Proving the ground-state spin of a dimer of σ-, π- and δ-bonded ions with 11 electrons as the crystal field varies

The cluster has eight orbitals and 11 electrons, with model parameters in eV:
- ion A: orbitals σ, π, π′ and δ at ε = 0, with π, π′ and δ raised by 0.5; U = 2.5, J = 0.5
- ion B: orbitals σ, π, π′ and δ at ε = −2, with π, π′ and δ raised by 0.5; U = 2.5, J = 0.5
Each atom has Σ εᵢnᵢ + U Σ nᵢ↑nᵢ↓, plus Kanamori's (U − 5J/2)nᵢnⱼ − 2J Sᵢ·Sⱼ + J(c†ᵢ↑c†ᵢ↓cⱼ↓cⱼ↑ + h.c.) for each pair of its orbitals. The hopping −t Σσ (c†ᵢσ cⱼσ + h.c.) has t = 2 for A(σ)–B(σ); t = 1 for A(π)–B(π) and A(π′)–B(π′); t = 0.25 for A(δ)–B(δ).

Let H(λ) be this Hamiltonian with λ eV added to the levels of A(σ) and B(σ). E(S) is the finite model's lowest energy with 11 electrons and total spin S. Which spin is lowest at each point of 3 ≤ λ ≤ 6?

Lower bounds are rounded down, intervals where the spin is proved are rounded inwards, and those that contain a crossing outwards. Percentages come from the printed intervals.

Values on a grid prove nothing in between, but each E is a minimum of functions linear in λ, and so is concave. It therefore lies above the chord through any two lower bounds, between their points, and below the straight line ⟨H(λ)⟩ of any one trial state, whose slope is that state's occupation of the raised orbitals. The lower bounds below come from verified Cholesky factorizations (the numbers of multiplets are 1008 for S = 1/2 and 504 for S = 3/2; 2.0 s in all), and the lines from the lowest state at each point, rounded upwards.

λ | E(1/2) ≥ | line above E(1/2) | E(3/2) ≥ | line above E(3/2) | other spins ≥
3 | 28.5441 | 22.5726 + 1.9906λ | 28.3261 | 22.3192 + 2.0024λ | 30.7336
4 | 30.3225 | 27.9862 + 0.5842λ | 29.6883 | 25.6389 + 1.0124λ | 32.7336
4.7 | 30.4295 | 30.1743 + 0.0544λ | 30.3958 | 25.6527 + 1.0092λ | 34.1336
6 | 30.4731 | 30.3388 + 0.0225λ | 31.7053 | 25.6703 + 1.0059λ | 36.7336

The lines above E(3/2) from λ = 3 and 4 meet at λ ≈ 3.35323, at a height of 29.0337. The nearest rival chord, under E(1/2), is at 29.1723 there and clears both ends too, so S = 3/2 on that whole interval. Between λ = 4.7 and 6, the chord under E(1/2) minus the line 25.6527 + 1.0092λ above E(3/2) goes from 0.03356 to −1.2348, which gives S = 3/2 from 4.7 up to 4.7343. Between λ = 6 and 4.7, the chord under E(3/2) minus the line 30.3388 + 0.0225λ above E(1/2) goes from 1.2315 to −0.04875, which gives S = 1/2 from 6 down to 4.750. The points were chosen one at a time, each near the middle of a long stretch that was still open. Using every interval's chords and the lines from its two ends, they decide this much:

point added | proved | share of the range left open
3 and 6 | S = 3/2 on (3, 3.16); S = 1/2 on (4.89, 6) | 58%
4 | S = 3/2 on (3, 4.676); S = 1/2 on (4.752, 6) | 2.5%
4.7 | S = 3/2 on (3, 4.7343); S = 1/2 on (4.7359, 6) | 0.053%

The quartet and the doublet cross somewhere in 4.7343 ≤ λ ≤ 4.7359. At λ = 4.7 their lines' slopes are 1.0092 and 0.0544, so raising λ favours the doublet.